Two-electron density-matrix bounds for HBeO, (7e, 8o)

The model geometry is linear, with these bond lengths in Å: Be–O 1.49; Be–H 1.33. H is the Coulomb Hamiltonian of 7 electrons in the 8 natural orbitals of a ²B₁ CASSCF/cc-pVDZ solution, with 3 inner orbitals (3 a₁) kept full. This finite model is defined by its integrals in double precision, and its lower bounds say nothing about the continuum.

Orbitals (C2v labels; main atomic weights; outer means beyond the valence shells):
1 (a₁): σ(Be–O, Be–H); H 1s 52%, Be 2s 31%
2 (a₁): σ(Be–O, Be–H); O 2p 65%, H 1s 17%
3 (b₂), 4 (b₁): O 2pπ
5 (a₁): σ*(Be–O, Be–H); Be 2s 53%, H 1s 18%, non-valence 20%
6 (b₂): partly outer O pπ
7 (a₁): σ*(Be–H); Be 2p 59%, H 1s 12%, non-valence 24%
8 (b₁): partly outer O pπ

The determinant Φ with occupations |22210000⟩ and unpaired spins up lies at −90.0665 hartree. E is H's lowest doublet eigenvalue, in millihartree (mEh) from there, and −E will be called the correlation energy. How closely does each positivity condition bound E, and what does it forbid?

Energy bounds are rounded outwards (lower ones down, upper ones up). The gaps and percentages that follow come from the printed numbers, and are rounded down where marked ≥.

⟨H⟩ is linear in the one- and two-electron density matrices (the moments), so its minimum under conditions that every state obeys is a lower bound, here certified in interval arithmetic. The minimizing moments are called the optimum. With annihilators a, occupations n = a†a and their total N, ⟨B†B⟩ ≥ 0 for any linear combination B of monomials aa (D), a†a† (Q) or a†a (G). For aaa (T1) or a†aa (T2), the three-electron terms cancel in ⟨B†B + BB†⟩ ≥ 0. With S_z = S = 1/2, the sum rules are ⟨X(N↑ − 4)⟩ = ⟨X(N↓ − 3)⟩ = ⟨XS₊⟩ = 0 for X = 1 or a†a. They fix 6 ↑↑, 12 ↑↓ and 3 ↓↓ electron pairs, and 6, 20 and 10 hole pairs. The 876 distinct moments fill blocks of these sizes.
operators | A₁ | A₂ | B₁ | B₂
D, Q, ΔS_z = 0 | 24 | 8 | 16 | 16
D, Q, ΔS_z = ±1 | 8 | 4 | 8 | 8
G, ΔS_z = 0 | 48 | 16 | 32 | 32
G, ΔS_z = ±1 | 24 | 8 | 16 | 16
T1, ΔS_z = ±1/2 | 64 | 48 | 56 | 56
T1, ΔS_z = ±3/2 | 12 | 16 | 14 | 14
T2, ΔS_z = ±1/2 | 224 | 144 | 184 | 184
T2, ΔS_z = ±3/2 | 64 | 48 | 56 | 56

H couples Φ by V = 160 mEh to a function with occupations |22010200⟩ that lies Δ = 1754 above it, so those two alone reach about Δ/2 − √(V² + Δ²/4) = −14. Full CI (588 ²B₁ functions) gives a state Ψ with the leading weights |22210000⟩ 0.962, |22010200⟩ 0.0054, |21111100⟩ 0.0047, |22100101⟩ 0.0042, |11211010⟩ 0.0040, |20212000⟩ 0.0028 and occupations 1.981, 1.977, 1.975, 0.992, 0.027, 0.025, 0.015, 0.009. Another doublet lies only about 2.6 mEh higher, so an optimum may resemble a mixture of states more than Ψ. Ψ proves E ≤ −82.8856 and is numerically exact, so a lower bound's gap to that is its own slack. Among cheaper upper bounds, CISD (78 functions) gives −80.0, CISDT (248 functions) gives −80.4 and CISDTQ (460 functions) gives −82.842, with excitations counted by orbital occupations.

In the ladder, Pauli caps each spin orbital at one electron. An eigenvalue is the least value of a condition's mean square over B with coefficients of norm 1, and the last column has those below −10⁻⁵ of the next two conditions, at each optimum.
conditions | E ≥ | gap | gap over −E | seconds | eigenvalues
D | −4101 | 4018.1144 | 4848% | 0.5 | Q −2.5, G −8.9
D+Pauli | −2791 | 2708.1144 | 3267% | 0.4 | Q −1.0, G −4.6
DQ | −727 | 644.1144 | 777% | 0.4 | G −1.2, T1 −0.34
DG | −92.44 | 9.5544 | 12% | 0.5 | Q −0.010, T1 −0.010
DQG | −91.18 | 8.2944 | 10% | 0.6 | T1 −0.0091, T2 −0.013
DQG+T1 | −86.56 | 3.6744 | 4.4% | 1.3 | T2 −0.0057
DQG+T2 | −83.0838 | 0.1982 | 0.24% | 8.9 | T1 −0.00004
DQG+T1+T2 | −83.0816 | 0.1960 | 0.24% | 9.0 | –

D alone lets orbital 1 [σ(Be–O, Be–H)] hold 3.19 electrons, and Pauli closes 33% of the D gap.

The D+Pauli optimum violates Q, for example on orbitals 1 [σ(Be–O, Be–H)] and 5 [σ*(Be–O, Be–H)]. For B = a†₁↑a†₅↑, B†B = (1−n₁↑)(1−n₅↑) = 1 − n₁↑ − n₅↑ + n₁↑n₅↑ has the mean 0.004 in Ψ, but −0.670 in that optimum. In all, Q closes 76% of the D+Pauli gap. Imposing this inequality alone gives E ≥ −2766, or 1.2% of the gain from Q. All of Q on these 2 orbitals gives E ≥ −2620, or 8.3% of that gain.

The DQ optimum violates G, for example on orbitals 1 [σ(Be–O, Be–H)], 4 [O 2pπ] and 8 [partly outer O pπ]. Take B₁ = a†₁↓a₈↑ and B₂ = a†₁↓a₄↑.
rounded mean of | Ψ | DQ
B₁†B₁ = (1−n₁↓)n₈↑ = n₈↑ − n₁↓n₈↑ | 0.000 | 0.111
B₂†B₂ = (1−n₁↓)n₄↑ = n₄↑ − n₁↓n₄↑ | 0.009 | 0.040
B₁†B₂ = (1 − n₁↓)a†₈↑a₄↑ | 0.000 | 0.135
In the last column the cross term's size exceeds the Cauchy–Schwarz limit √(0.111×0.040) = 0.067. For B = B₁ − B₂, ⟨B†B⟩ = 0.111 + 0.040 − 2×0.135 = −0.119, against 0.009 in Ψ. In all, G closes 99% of the DQ gap. Imposing this 2×2 block alone gains next to nothing. All of G on these 3 orbitals gains next to nothing.

The DG optimum violates Q, for example on orbitals 2 [σ(Be–O, Be–H)], 3 [O 2pπ], 5 [σ*(Be–O, Be–H)] and 6 [partly outer O pπ]. Take B₁ = a†₆↑a†₆↓, B₂ = a†₅↑a†₅↓, B₃ = a†₂↑a†₂↓ and B₄ = a†₃↑a†₃↓.
rounded mean of | Ψ | DG
B₁†B₁ = (1−n₆↑)(1−n₆↓) = 1 − n₆↑ − n₆↓ + n₆↑n₆↓ | 0.9813 | 0.9833
B₂†B₂ = (1−n₅↑)(1−n₅↓) = 1 − n₅↑ − n₅↓ + n₅↑n₅↓ | 0.9787 | 0.9770
B₃†B₃ = (1−n₂↑)(1−n₂↓) = 1 − n₂↑ − n₂↓ + n₂↑n₂↓ | 0.0044 | 0.0062
B₄†B₄ = (1−n₃↑)(1−n₃↓) = 1 − n₃↑ − n₃↓ + n₃↑n₃↓ | 0.0061 | 0.0055
B₁†B₂ = a₆↓a₆↑a†₅↑a†₅↓ = a†₅↑a†₅↓a₆↓a₆↑ | 0.0013 | 0.0039
B₁†B₃ = a₆↓a₆↑a†₂↑a†₂↓ = a†₂↑a†₂↓a₆↓a₆↑ | −0.0071 | −0.0150
B₁†B₄ = a₆↓a₆↑a†₃↑a†₃↓ = a†₃↑a†₃↓a₆↓a₆↑ | −0.0745 | −0.0580
B₂†B₃ = a₅↓a₅↑a†₂↑a†₂↓ = a†₂↑a†₂↓a₅↓a₅↑ | −0.0529 | −0.0628
B₂†B₄ = a₅↓a₅↑a†₃↑a†₃↓ = a†₃↑a†₃↓a₅↓a₅↑ | −0.0102 | −0.0167
B₃†B₄ = a₂↓a₂↑a†₃↑a†₃↓ = a†₃↑a†₃↓a₂↓a₂↑ | 0.0015 | −0.0020
For B = B₁ + B₂ + 10B₃ + 10B₄, the last column gives ⟨B†B⟩ = 0.9833 + 0.9770 + 100×0.0062 + 100×0.0055 + 2×0.0039 − 20×0.0150 − 20×0.0580 − 20×0.0628 − 20×0.0167 − 200×0.0020 = −0.3119, against 0.4186 in Ψ. In all, Q closes 13% of the DG gap. Imposing this 4×4 block alone gains next to nothing. All of Q on these 4 orbitals gives E ≥ −92.39, or 4.0% of the gain from Q.

The DQG optimum violates T1, for example on orbitals 3, 4 [O 2pπ] and 6 [partly outer O pπ]. Take B₁ = a₆↓a₆↑a₄↓ and B₂ = a₄↓a₃↓a₃↑ (braces are anticommutators).
rounded mean of | Ψ | DQG
{B₁†, B₁} = n₄↓n₆↑n₆↓ + (1−n₄↓)(1−n₆↑)(1−n₆↓) = 1 − n₄↓ − n₆↑ − n₆↓ + n₄↓n₆↑ + n₄↓n₆↓ + n₆↑n₆↓ | 0.981 | 0.592
{B₂†, B₂} = n₃↑n₃↓n₄↓ + (1−n₃↑)(1−n₃↓)(1−n₄↓) | 0.006 | 0.000
{B₁†, B₂} = [n₄↓ + (1−n₄↓)]a†₆↑a†₆↓a₃↓a₃↑ = a†₆↑a†₆↓a₃↓a₃↑ | −0.074 | −0.054
In the last column B₂ has a mean square of about zero, which by Cauchy–Schwarz leaves no room for such a cross term. For B = B₁ + 7B₂, ⟨B†B + BB†⟩ = 0.592 + 49×0.000 − 14×0.054 = −0.164, against 0.239 in Ψ. In all, T1 closes 56% of the DQG gap. Imposing this 2×2 block alone gives E ≥ −90.94, or 5.2% of the gain from T1. All of T1 on these 3 orbitals gives E ≥ −90.85, or 7.1% of that gain.

The DQG optimum violates T2, for example on orbitals 3, 4 [O 2pπ] and 6 [partly outer O pπ]. Take B₁ = a†₃↑a₆↓a₄↓ and B₂ = a†₆↑a₄↓a₃↓.
rounded mean of | Ψ | DQG
{B₁†, B₁} = (1−n₃↑)n₄↓n₆↓ + n₃↑(1−n₄↓)(1−n₆↓) = n₃↑ − n₃↑n₄↓ − n₃↑n₆↓ + n₄↓n₆↓ | 0.981 | 0.592
{B₂†, B₂} = n₃↓n₄↓(1−n₆↑) + (1−n₃↓)(1−n₄↓)n₆↑ | 0.007 | 0.000
{B₁†, B₂} = [n₄↓ + (1−n₄↓)]a†₆↑a†₆↓a₃↓a₃↑ = a†₆↑a†₆↓a₃↓a₃↑ | −0.074 | −0.054
In the last column B₂ has a mean square of about zero, which by Cauchy–Schwarz leaves no room for such a cross term. For B = B₁ + 7B₂, ⟨B†B + BB†⟩ = 0.592 + 49×0.000 − 14×0.054 = −0.164, against 0.288 in Ψ. In all, T2 closes 98% of the DQG gap. Imposing this 2×2 block alone gives E ≥ −90.97, or 2.6% of the gain from T2. All of T2 on these 3 orbitals gives E ≥ −90.88, or 3.7% of that gain.

The DQG+T1 optimum violates T2, for example on orbitals 3, 4 [O 2pπ] and 6, 8 [partly outer O pπ]. Take B₁ = a†₈↓a₄↑a₃↑, B₂ = a†₄↓a₈↑a₆↑ and B₃ = a†₈↓a₈↑a₆↑, with {B₁†, B₂} = 0.
rounded mean of | Ψ | DQG+T1
{B₁†, B₁} = n₃↑n₄↑(1−n₈↓) + (1−n₃↑)(1−n₄↑)n₈↓ = n₈↓ + n₃↑n₄↑ − n₃↑n₈↓ − n₄↑n₈↓ | 0.98107 | 0.97815
{B₂†, B₂} = (1−n₄↓)n₆↑n₈↑ + n₄↓(1−n₆↑)(1−n₈↑) | 0.00219 | 0.31046
{B₃†, B₃} = n₆↑n₈↑(1−n₈↓) + (1−n₆↑)(1−n₈↑)n₈↓ | 0.00200 | 0.00243
{B₁†, B₃} = [(1−n₈↓) + n₈↓]a†₃↑a†₄↑a₈↑a₆↑ = a†₃↑a†₄↑a₈↑a₆↑ | 0.04055 | 0.03884
{B₂†, B₃} = −[n₆↑n₈↑ − (1−n₆↑)(1−n₈↑)]a†₈↓a₄↓ = (1 − n₆↑ − n₈↑)a†₈↓a₄↓ | −0.00025 | 0.01763
For B = 2B₁ + 3B₂ − 46B₃, the last column gives ⟨B†B + BB†⟩ = 4×0.97815 + 9×0.31046 + 2116×0.00243 − 184×0.03884 − 276×0.01763 = −0.16382, against 0.78379 in Ψ. In all, T2 closes 95% of the DQG+T1 gap. Imposing this 3×3 block alone gains next to nothing. All of T2 on these 4 orbitals gives E ≥ −86.29, or 7.8% of the gain from T2.

The optima's moments, here and above, are uncertified. In this selection, n with no arrow counts both spins, and S is an orbital's spin.
rounded mean of | Ψ | DQG+T1+T2 | DQG+T1 | DQG | DQ
n₁ | 1.981 | 1.981 | 1.974 | 1.973 | 1.568
n₂ | 1.977 | 1.976 | 1.973 | 1.972 | 1.546
n₃ | 1.975 | 1.973 | 1.663 | 1.574 | 1.347
n₄ | 0.992 | 0.994 | 1.308 | 1.394 | 1.311
n₅ | 0.027 | 0.027 | 0.030 | 0.031 | 0.477
n₆ | 0.025 | 0.025 | 0.021 | 0.022 | 0.261
n₇ | 0.015 | 0.016 | 0.016 | 0.016 | 0.281
n₈ | 0.009 | 0.009 | 0.015 | 0.018 | 0.210
a†₆↑a†₆↓a₃↓a₃↑ | −0.074 | −0.075 | −0.055 | −0.054 | −0.179
a†₅↑a†₅↓a₂↓a₂↑ | −0.053 | −0.053 | −0.055 | −0.059 | −0.222
a†₅↑a†₅↓a₁↓a₁↑ | −0.050 | −0.050 | −0.050 | −0.049 | 0.025
S₃·S₆ | −0.008 | −0.008 | −0.006 | −0.005 | −0.008
S₅·S₇ | −0.005 | −0.005 | −0.004 | −0.005 | −0.009

So −83.0816 ≤ E ≤ −82.8856. CISD provably holds at least 80.0/91.18 ≥ 87.7% of the correlation energy by DQG, and 80.0/83.0816 ≥ 96.2% by DQG+T1+T2.